Three-index conditions on a few orbitals: the propargyl radical (H₂CCCH), (9e, 9o)

The model geometry is planar C2v, with these bond lengths in Å: C1–C2 1.37; C2–C3 1.23; C1–H1, C1–H2 1.09; C3–H3 1.07. Angles: C1–C2–C3 180°, C2–C3–H3 180°, H1–C1–C2 121°. H is the Coulomb Hamiltonian of 9 electrons in the 9 natural orbitals of a ²B₁ CASSCF/cc-pVDZ solution, with 6 inner orbitals (6 a₁) kept full. This finite model is defined by its integrals in double precision, and its lower bounds say nothing about the continuum.

Orbitals (C2v labels; main atomic weights):
1 (a₁): σ(C1–H1, C1–H2); H1/H2 1s 44%, C1 2s 32%
2 (b₂): σ(C1–H1, C1–H2); C1 2p 56%, H1/H2 1s 41%
3 (b₂): in-plane π(C2–C3); C3 2p 52%, C2 2p 46%
4 (b₁): π(C–C); C2 2p 50%, C3 2p 36%
5 (b₁): nonbonding π; C1 2p 71%, C3 2p 28%
6 (b₂): in-plane π*(C2–C3); C3 2p 48%, C2 2p 48%
7 (b₁): π*(C–C); C2 2p 50%, C3 2p 36%
8 (a₁): σ*(C1–H1, C1–H2); H1/H2 1s 54%, C1 2s 32%
9 (b₂): σ*(C1–H1, C1–H2); H1/H2 1s 51%, C1 2p 41%

The determinant Φ with occupations |222210000⟩ and unpaired spins up lies at −115.2394 hartree. E is H's lowest doublet eigenvalue, in millihartree (mEh) from there, and −E will be called the correlation energy. On which orbitals must T1 and T2′ be imposed to mend the DQG lower bound?

Energy bounds are rounded outwards (lower ones down, upper ones up). The gaps and percentages that follow come from the printed numbers.

⟨H⟩ is linear in the one- and two-electron density matrices (the moments), so its minimum under conditions that every state obeys is a lower bound, here certified in interval arithmetic. The minimizing moments are called the optimum. With annihilators a, occupations n = a†a and their total N, ⟨B†B⟩ ≥ 0 for any linear combination B of monomials aa (D), a†a† (Q) or a†a (G). For aaa (T1) or a†aa (T2), the three-electron terms cancel in ⟨B†B + BB†⟩ ≥ 0. T2′ is ⟨B†B + CC†⟩ ≥ 0, where C is of type a†aa and B adds single annihilators to it. With S_z = S = 1/2, the sum rules are ⟨X(N↑ − 5)⟩ = ⟨X(N↓ − 4)⟩ = ⟨XS₊⟩ = 0 for X = 1 or a†a.

Full CI (2,252 ²B₁ functions) gives a state Ψ with the leading weights |222210000⟩ 0.901, |222110100⟩ 0.022, |220212000⟩ 0.018, |221111100⟩ 0.013, |222010200⟩ 0.0094, |112210011⟩ 0.0064 and occupations 1.980, 1.978, 1.935, 1.933, 1.002, 0.066, 0.065, 0.022, 0.018. Ψ proves E ≤ −116.791 and is numerically exact, so a lower bound's gap to that is its own slack. DQG gives E ≥ −130.94 in 1.2 s, a gap of 14.149 mEh, or 12% of the correlation energy.

Restricted to k orbitals, T1 and T2′ are matrices with one row for each operator, or C(2k,3) + 2k C(2k,2) + 2k rows. The DQG optimum, with (uncertified) occupations 1.976, 1.975, 1.922, 1.924, 1.005, 0.078, 0.072, 0.026, 0.022, violates them by over 10⁻⁵ on 9 of the 36 pairs, 65 of the 84 triples and 126 of the 126 quadruples of orbitals. An eigenvalue is the least value of a condition's mean square over B with coefficients of norm 1. Each line below adds the conditions on one of the most violated sets to DQG, or on all sets of a size at once, as separate matrices.
orbitals | rows | lowest eigenvalue | E ≥ | DQG gap closed
{3,8} | 32 | −0.0023 | −130.93 | 0.1%
{3,6} | 32 | −0.00091 | −130.93 | 0.1%
{4,5,7} | 116 | −0.0049 | −130.65 | 2.0%
{2,3,6} | 116 | −0.0033 | −130.87 | 0.5%
{3,6,8} | 116 | −0.0030 | −130.92 | 0.1%
{1,5,7,8} | 288 | −0.0072 | −130.40 | 3.8%
{1,4,5,7} | 288 | −0.0058 | −130.20 | 5.2%
{4,5,7,8} | 288 | −0.0055 | −130.54 | 2.8%
{4,5,6,7} | 288 | −0.0052 | −130.47 | 3.3%
all pairs | 1152 | – | −130.91 | 0.2%

Now grow the best of those quadruples, 1 [σ(C1–H1, C1–H2)], 4 [π(C–C)], 5 [nonbonding π] and 7 [π*(C–C)], by adding each time the orbital that exposes the lowest eigenvalue. The DQG optimum violates T1 on the set. Take B₁ = a₅↓a₄↓a₁↓ and B₂ = a₇↓a₄↓a₁↓ (braces are anticommutators).
rounded mean of | Ψ | DQG
{B₁†, B₁} = n₁↓n₄↓n₅↓ + (1−n₁↓)(1−n₄↓)(1−n₅↓) = 1 − n₁↓ − n₄↓ − n₅↓ + n₁↓n₄↓ + n₁↓n₅↓ + n₄↓n₅↓ | 0.0016 | 0.0005
{B₂†, B₂} = n₁↓n₄↓n₇↓ + (1−n₁↓)(1−n₄↓)(1−n₇↓) | 0.0011 | −0.0004
{B₁†, B₂} = [n₁↓n₄↓ − (1−n₁↓)(1−n₄↓)]a†₅↓a₇↓ = −(1 − n₁↓ − n₄↓)a†₅↓a₇↓ | −0.0004 | −0.0033
The last column's −0.0004 for B₂ is already impossible, and the cross term makes it worse. For B = B₁ + B₂, ⟨B†B + BB†⟩ = 0.0005 − 0.0004 − 2×0.0033 = −0.0065, against 0.0019 in Ψ.
The DQG optimum violates T2′ on the set. Take B₁ = a†₄↑a₇↓a₅↓ and B₂ = a†₇↑a₅↓a₄↓.
rounded mean of | Ψ | DQG
{B₁†, B₁} = (1−n₄↑)n₅↓n₇↓ + n₄↑(1−n₅↓)(1−n₇↓) = n₄↑ − n₄↑n₅↓ − n₄↑n₇↓ + n₅↓n₇↓ | 0.9421 | 0.9407
{B₂†, B₂} = n₄↓n₅↓(1−n₇↑) + (1−n₄↓)(1−n₅↓)n₇↑ | 0.0144 | 0.0118
{B₁†, B₂} = [n₅↓ + (1−n₅↓)]a†₇↑a†₇↓a₄↓a₄↑ = a†₇↑a†₇↓a₄↓a₄↑ | −0.0982 | −0.1110
In the last column the cross term's size exceeds the Cauchy–Schwarz limit √(0.9407×0.0118) = 0.1054. For B = B₁ + 8B₂, ⟨B†B + BB†⟩ = 0.9407 + 64×0.0118 − 16×0.1110 = −0.0801, against 0.2925 in Ψ. With 288 rows on {1,4,5,7} (1.3 s), E ≥ −130.20: 5.2% of the DQG gap is closed.

Adding orbital 2, 3, 6, 8 or 9 would expose an eigenvalue of −0.0026, −0.0034, −0.0038, −0.0078 or −0.0021, so 8 [σ*(C1–H1, C1–H2)] is next. The previous optimum violates T1 on the enlarged set. Take B₁ = a₇↓a₅↓a₄↓ and B₂ = a₈↓a₇↓a₁↓.
rounded mean of | Ψ | optimum
{B₁†, B₁} = n₄↓n₅↓n₇↓ + (1−n₄↓)(1−n₅↓)(1−n₇↓) = 1 − n₄↓ − n₅↓ − n₇↓ + n₄↓n₅↓ + n₄↓n₇↓ + n₅↓n₇↓ | 0.0010 | 0.0002
{B₂†, B₂} = n₁↓n₇↓n₈↓ + (1−n₁↓)(1−n₇↓)(1−n₈↓) | 0.0037 | 0.0001
{B₁†, B₂} = −[n₇↓ + (1−n₇↓)]a†₄↓a†₅↓a₈↓a₁↓ = −a†₄↓a†₅↓a₈↓a₁↓ | −0.0003 | −0.0024
In the last column the cross term's size exceeds the Cauchy–Schwarz limit √(0.0002×0.0001) = 0.0001. For B = B₁ + B₂, ⟨B†B + BB†⟩ = 0.0002 + 0.0001 − 2×0.0024 = −0.0045, against 0.0041 in Ψ.
The previous optimum violates T2′ on the enlarged set. Take B₁ = a†₈↑a₅↓a₄↓ and B₂ = a†₈↑a₇↓a₄↓.
rounded mean of | Ψ | optimum
{B₁†, B₁} = n₄↓n₅↓(1−n₈↑) + (1−n₄↓)(1−n₅↓)n₈↑ = n₈↑ + n₄↓n₅↓ − n₄↓n₈↑ − n₅↓n₈↑ | 0.0018 | 0.0018
{B₂†, B₂} = n₄↓n₇↓(1−n₈↑) + (1−n₄↓)(1−n₇↓)n₈↑ | 0.0015 | 0.0003
{B₁†, B₂} = [n₄↓(1−n₈↑) − (1−n₄↓)n₈↑]a†₅↓a₇↓ = (n₄↓ − n₈↑)a†₅↓a₇↓ | −0.0004 | −0.0022
In the last column the cross term's size exceeds the Cauchy–Schwarz limit √(0.0018×0.0003) = 0.0007. For B = B₁ + B₂, ⟨B†B + BB†⟩ = 0.0018 + 0.0003 − 2×0.0022 = −0.0023, against 0.0025 in Ψ. With 580 rows on {1,4,5,7,8} (1.6 s), E ≥ −128.78: 15% of the DQG gap is closed.

Adding orbital 2, 3, 6 or 9 would expose an eigenvalue of −0.0034, −0.0038, −0.0041 or −0.0031, so 6 [in-plane π*(C2–C3)] is next. The previous optimum violates T1 on the enlarged set. Take B₁ = a₆↓a₆↑a₄↑, B₂ = a₇↑a₅↓a₄↑, B₃ = a₇↓a₇↑a₅↑ and B₄ = a₇↓a₇↑a₄↑, with {B₁†, B₃} = 0.
rounded mean of | Ψ | optimum
{B₁†, B₁} = n₄↑n₆↑n₆↓ + (1−n₄↑)(1−n₆↑)(1−n₆↓) = 1 − n₄↑ − n₆↑ − n₆↓ + n₄↑n₆↑ + n₄↑n₆↓ + n₆↑n₆↓ | 0.03429 | 0.03781
{B₂†, B₂} = n₄↑n₅↓n₇↑ + (1−n₄↑)(1−n₅↓)(1−n₇↑) | 0.01698 | 0.01835
{B₃†, B₃} = n₅↑n₇↑n₇↓ + (1−n₅↑)(1−n₇↑)(1−n₇↓) | 0.01323 | 0.01439
{B₄†, B₄} = n₄↑n₇↑n₇↓ + (1−n₄↑)(1−n₇↑)(1−n₇↓) | 0.00133 | 0.00115
{B₁†, B₂} = [n₄↑ + (1−n₄↑)]a†₆↑a†₆↓a₇↑a₅↓ = a†₆↑a†₆↓a₇↑a₅↓ | 0.00225 | 0.00122
{B₁†, B₄} = [n₄↑ + (1−n₄↑)]a†₆↑a†₆↓a₇↓a₇↑ = a†₆↑a†₆↓a₇↓a₇↑ | 0.00354 | 0.00522
{B₂†, B₃} = −[n₇↑ + (1−n₇↑)]a†₄↑a†₅↓a₇↓a₅↑ = −a†₄↑a†₅↓a₇↓a₅↑ | −0.01372 | −0.01492
{B₂†, B₄} = −[n₄↑n₇↑ − (1−n₄↑)(1−n₇↑)]a†₅↓a₇↓ = (1 − n₄↑ − n₇↑)a†₅↓a₇↓ | 0.00224 | 0.00183
{B₃†, B₄} = [n₇↑n₇↓ − (1−n₇↑)(1−n₇↓)]a†₅↑a₄↑ = −(1 − n₇↑ − n₇↓)a†₅↑a₄↑ | −0.00218 | −0.00245
For B = B₁ − 2B₂ − 3B₃ − 6B₄, the last column gives ⟨B†B + BB†⟩ = 0.03781 + 4×0.01835 + 9×0.01439 + 36×0.00115 − 4×0.00122 − 12×0.00522 − 12×0.01492 + 24×0.00183 − 36×0.00245 = −0.00872, against 0.02832 in Ψ.
The previous optimum violates T2′ on the enlarged set. For B = a†₆↑a₈↑a₁↑, {B†, B} = n₁↑(1−n₆↑)n₈↑ + (1−n₁↑)n₆↑(1−n₈↑) = n₆↑ − n₁↑n₆↑ + n₁↑n₈↑ − n₆↑n₈↑ has the mean 0.0053 in Ψ, but −0.0019 in that optimum. With 1,024 rows on {1,4,5,6,7,8} (1.9 s), E ≥ −128.40: 18% of the DQG gap is closed.

Adding orbital 2, 3 or 9 would expose an eigenvalue of −0.0056, −0.0099 or −0.0040, so 3 [in-plane π(C2–C3)] is next. With 1,652 rows on {1,3,4,5,6,7,8} (3.2 s), E ≥ −126.09: 34% of the DQG gap is closed.

Adding orbital 2 or 9 would expose an eigenvalue of −0.0086 or −0.0071, so 2 [σ(C1–H1, C1–H2)] is next. With 2,496 rows on {1,2,3,4,5,6,7,8} (6.9 s), E ≥ −122.75: 58% of the DQG gap is closed.

Orbital 9 [σ*(C1–H1, C1–H2)] comes last. With 3,588 rows on {1,2,3,4,5,6,7,8,9} (18 s), E ≥ −117.571: 94% of the DQG gap is closed, and 0.780 mEh (0.67% of the correlation energy) is left.

So 8 of the 9 orbitals, with 70% of the rows, bring 61% of what all 9 gain.